Casimir bounds for Cu₁₄ as a heptagonal antiprism

All 14 sites are Cu²⁺ (s = 1/2). H = Σ J Sᵢ·Sⱼ over 28 bonds (model values, cm⁻¹):
J = 60 on 1–2, 1–7, 2–3, 3–4, 4–5, 5–6, 6–7, 8–9, 8–14, 9–10, 10–11, 11–12, 12–13, 13–14
J = −20 on 1–8, 1–9, 2–9, 2–10, 3–10, 3–11, 4–11, 4–12, 5–12, 5–13, 6–13, 6–14, 7–8, 7–14
Bound E₀, the lowest of its 16,384 energies, by splitting H into solvable pieces.

Bounds are rounded outwards (lower ones down, upper ones up). Gaps, the slack and its shares come from the printed numbers.

If H is a sum of pieces, E₀ is at least the sum of their lowest eigenvalues. S(A) sums the spins on the sites A, so S(A)² = Σ s(s+1) + 2Σ Sᵢ·Sⱼ. Two such spins of sizes a and b, coupled to c (written a ⊗ b → c), have S(A)·S(B) = [c(c+1) − a(a+1) − b(b+1)]/2. Images are under the 28 symmetries generated by (2 7)(3 6)(4 5)(8 9)(10 14)(11 13), (1 2 3 4 5 6 7)(8 9 10 11 12 13 14) and (1 8 7 14 6 13 5 12 4 11 3 10 2 9).

Minimizing each bond, E₀ ≥ −14×60×(1/2)×(1/2 + 1) − 14×20×(1/2)×(1/2) = −700. That would need S₁·S(2,7) = −2×0.75 = −1.5, below its minimum −1.

A star is a site with some of its neighbours. A linear program shares the couplings among stars:
  30 S₁·S(2,7) ≥ −30×(1/2)×(1 + 1) = −30 [14 images]
  −20 S₁·S₈ ≥ −20×(1/2)×(1/2) = −5 [14 images]
Pairs in several pieces get their full J: 2×30 = 60 on 1–2 (and pairs equivalent by symmetry). So E₀ ≥ −14×30 − 14×5 = −490. Triangles such as S(1,2,9)² gain nothing. Bicliques such as S(1,8)·S(7,9) gain nothing.

S(A)², S(B)² and S(A)·S(B) commute, so mixed pieces are solvable too, bonded or not:
  27.5 S₁·S(2,7) ≥ −27.5×(1/2)×(1 + 1) = −27.5 [14 images]
  −10 S₁·S(8,9) + 2.5 S(8,9)² is least at 1/2 ⊗ 1 → 3/2: −10×0.5 + 2.5×2 = 0 [14 images]
Pairs in several pieces get their full J: 2×27.5 + 5 = 60 on 1–2; −2×10 = −20 on 1–8 (and pairs equivalent by symmetry). Subtract the squares' s(s+1) terms, 70×0.75 = 52.5. So E₀ ≥ −14×27.5 − 52.5 = −437.5.

Any state's mean energy bounds E₀ from above. A collinear state with 2, 4, 7, 8, 10, 12 down frustrates 1–8, 2–9, 3–10, 4–11, 5–6, 5–12, 7–14, 13–14 and gives −12×15 − 8×5 + 6×5 + 2×15 = −160. In a coupled state Sᵢ acts as gᵢS(A) (projection theorem), with g = 1 at first. Joining A to B adds the energy K times the product S(A)·S(B), where K = Σ J gᵢgⱼ over the bonds between them:
  Align S(5,7) to 1: g = 1/2.
  Align S(8,13) to 1: g = 1/2.
  S₁₁ with S₁₂, 1/2 ⊗ 1/2 → 0: product (0 − 0.75 − 0.75)/2 = −0.75, K = 60, energy −45.
  S(5,7) with S₆, 1 ⊗ 1/2 → 1/2: product (0.75 − 2 − 0.75)/2 = −1, K = 2×60×(1/2) = 60, energy −60; g scales by (2 − 1)/0.75 = 4/3 and −1/3.
  S₁ with S₂, 1/2 ⊗ 1/2 → 0: product (0 − 0.75 − 0.75)/2 = −0.75, K = 60, energy −45.
  S₃ with S(5,6,7), 1/2 ⊗ 1/2 → 1: product (2 − 0.75 − 0.75)/2 = 0.25, K = 0, energy 0; g scales by 1/2 and 1/2.
  S(8,13) with S₁₄, 1 ⊗ 1/2 → 1/2: product (0.75 − 2 − 0.75)/2 = −1, K = 2×60×(1/2) = 60, energy −60; g scales by (2 − 1)/0.75 = 4/3 and −1/3.
  S(8,13,14) with S₁₀, 1/2 ⊗ 1/2 → 1: product (2 − 0.75 − 0.75)/2 = 0.25, K = 0, energy 0; g scales by 1/2 and 1/2.
  S(8,10,13,14) with S₉, 1 ⊗ 1/2 → 1/2: product (0.75 − 2 − 0.75)/2 = −1, K = 60×(1/3) + 60×(1/2) = 50, energy −50; g scales by (2 − 1)/0.75 = 4/3 and −1/3.
  S(3,5,6,7) with S₄, 1 ⊗ 1/2 → 1/2: product (0.75 − 2 − 0.75)/2 = −1, K = 60×(1/2) + 60×(1/3) = 50, energy −50; g scales by (2 − 1)/0.75 = 4/3 and −1/3.
  S(3…7) with S(8,9,10,13,14), 1/2 ⊗ 1/2 → 1: product (2 − 0.75 − 0.75)/2 = 0.25, K = −20×(2/3)×(2/3) − 2×20×(4/9)×(4/9) − 2×20×(−2/9)×(4/9) − 20×(−2/9)×(−2/9) = −1120/81, energy −280/81.
So E₀ ≤ −2×45 − 2×60 − 2×50 − 280/81 = −25390/81, with S = 1 carried by S(3…10,13,14).

method | certified E₀ | relative gap to −350.53
28 bonds | ≥ −700.00 | 99.7%
+ 154 stars | ≥ −490.00 | 40%
+ 14 triangles | ≥ −490.00 | 40%
+ 14 bicliques | ≥ −490.00 | 40%
28 pieces as above | ≥ −437.50 | 25%
SDP, ⟨O†O⟩ ≥ 0 for O linear in the spins (7 moments, <0.1 s) | ≥ −614.34 | 75%
SDP, O quadratic (145 moments, 0.3 s) | ≥ −368.33 | 5.1%
collinear | ≤ −160.00 | 54%
coupled | ≤ −313.45 | 11%
diagonalization (blocks ≤ 1001, 0.9 s) | −350.54 to −350.53 | 0

Uncertified ⟨Sᵢ·Sⱼ⟩, averaged over images, in the ground state (coupled state in brackets): −0.406 (−0.369) on 1–2, 0.035 (0.012) on 1–8. The last split's slack, −350.53 + 437.5 = 86.97, divides among its pieces by how far their means in that state (from unrounded correlations) exceed their minima:
piece | mean | minimum | share with images
27.5 S₁·S(2,7) | −22.32 | −27.5 | 83%
−10 S₁·S(8,9) + 2.5 S(8,9)² | 1.03 | 0 | 17%

Diagonalization finds S = 0 for the ground state, not the coupled state's 1. It puts other total spins, led by 1, above −348.82, so at least 1.71 cm⁻¹ higher.